Exact dimer ground states of a spin-½ chain with two dimers per cell

Each cell n ∈ ℤ has spins aₙ, bₙ, cₙ and dₙ of length ½ (ħ = 1), in that order. With Tₙ = aₙ + bₙ and Uₙ = cₙ + dₙ,

H = D + λV, D = Σₙ [0.5 Tₙ² + Uₙ²], V = Σₙ [aₙ·Uₙ − aₙ₊₁·Uₙ].

Singlets on these dimers have energy 0. Bracket the range −λ₋ ≤ λ ≤ λ₊ in which no state is lower.

Bounds are rounded outwards (lower ones down, upper ones up), but values after ≈ are rounded to the nearest. Percentages come from the printed bounds.

If C is a spin, or a sum of spins, outside a dimer of total spin T, and has length at most ℓ, then −r T²/2 ≤ C·T ≤ ℓ T²/2, with r = 1 for ℓ = ½ and ℓ + 1 otherwise, the triplet being the worst case. H ≥ 0 as long as each dimer's term in D pays for its terms in λV.

For λ > 0, the terms of V, grouped by dimer, obey aₙ·Uₙ − aₙ₊₁·Uₙ ≥ −(1 + 1/2) Uₙ²/2, so λ₊ ≥ 4/3. H is also the sum of the translates of

0.5 T₁² + U₁² + λ[a₁·U₁ − a₂·U₁],

which on a₁…a₂ first turns negative at |λ| = 2.1022 for total spin ½ and 1.7952 for 3/2 (and no sooner for any other), so λ₊ ≥ 1.795.

Any state with ⟨λV⟩ < 0 wins once |λ| > ⟨D⟩/|⟨V⟩|. Trial states that gained little or nothing are left out. As a product state that repeats every two cells, couple c₁ with d₁ to a singlet, so that ⟨c₁·d₁⟩ = −3/4; couple c₂ + d₂ (spin 1) with a₂ to total spin ½, pointing up, so that, for example, ⟨a₂·c₂⟩ = −1/2, ⟨cᶻ₂⟩ = 1/3 and ⟨aᶻ₂⟩ = −1/6; point a₁, b₂ up and b₁ down. Per cell this has ⟨D⟩ = 19/12 and ⟨V⟩ = −2/3, so λ₊ ≤ 19/8 ≈ 2.3750. The best state of a finite run, with singlets elsewhere, gives λ₊ ≤ 1.9717 on a₁…b₂ (total spin 1) and 1.9057 on a₁…b₃ (0). Sharing each term among its copies in a cluster, equally or optimally, gives these lower bounds on λ₊:

best cluster tried of each length | equal shares | optimized | short of 1.9057 by | time
a₁…a₂ | 1.795 | 1.795 | 5.8% | 0.01 s
d₁…a₃ | 1.795 | 1.795 | 5.8% | 0.01 s
a₁…c₂ | 1.714 | 1.795 | 5.8% | 0.02 s
a₁…d₂ | 1.475 | 1.801 | 5.5% | 0.03 s
a₁…a₃ | 1.795 | 1.834 | 3.8% | 0.05 s
c₁…d₃ | 1.467 | 1.859 | 2.5% | 0.2 s
c₁…a₄ | 1.467 | 1.868 | 2.0% | 0.5 s
a₁…d₃ | 1.628 | 1.870 | 1.9% | 3 s

So 1.87 ≤ λ₊ ≤ 1.9057. The lower bound comes from the row a₁…d₃, and the upper from the finite run a₁…b₃, by separate certificates that are not printed.

For λ < 0, the terms of −V, grouped by dimer, obey aₙ₊₁·Uₙ − aₙ·Uₙ ≥ −(1 + 1/2) Uₙ²/2, so λ₋ ≥ 4/3. H is also the sum of the translates of

0.5 T₂² + 0.5 U₁² + 0.5 U₂² + λ[a₂·U₂ − (5/6) a₂·U₁ − (1/6) a₃·U₂],

which on c₁…a₃ first turns negative at |λ| = 1.8014 for total spin ½, 1.8739 for 3/2 and 3.0206 for 5/2 (and no sooner for any other), so λ₋ ≥ 1.801.

As a product state that repeats every two cells, couple c₁ + d₁ (spin 1) with a₂ to total spin ½, pointing up, so that, for example, ⟨c₁·a₂⟩ = −1/2, ⟨cᶻ₁⟩ = 1/3 and ⟨aᶻ₂⟩ = −1/6; couple c₂ with d₂ to a singlet, so that ⟨c₂·d₂⟩ = −3/4; point a₁, b₂ up and b₁ down. Per cell this has ⟨D⟩ = 19/12 and ⟨V⟩ = 2/3, so λ₋ ≤ 19/8 ≈ 2.3750. Finite runs give λ₋ ≤ 1.9717 on a₁…b₂ (total spin 1) and 1.9057 on a₁…b₃ (0). Clusters give these lower bounds on λ₋:

best cluster tried of each length | equal shares | optimized | short of 1.9057 by | time
a₁…a₂ | 1.556 | 1.556 | 18% | 0.02 s
a₁…b₂ | 1.714 | 1.795 | 5.8% | 0.03 s
c₁…a₃ | 1.277 | 1.801 | 5.5% | 0.03 s
c₁…b₃ | 1.475 | 1.801 | 5.5% | 0.05 s
a₁…a₃ | 1.556 | 1.832 | 3.9% | 0.09 s
c₁…d₃ | 1.467 | 1.859 | 2.5% | 0.2 s
c₁…a₄ | 1.3999 | 1.862 | 2.3% | 0.7 s
c₁…b₄ | 1.628 | 1.870 | 1.9% | 3 s

So 1.87 ≤ λ₋ ≤ 1.9057. The lower bound comes from the row c₁…b₄, and the upper from the finite run a₁…b₃, by separate certificates that are not printed.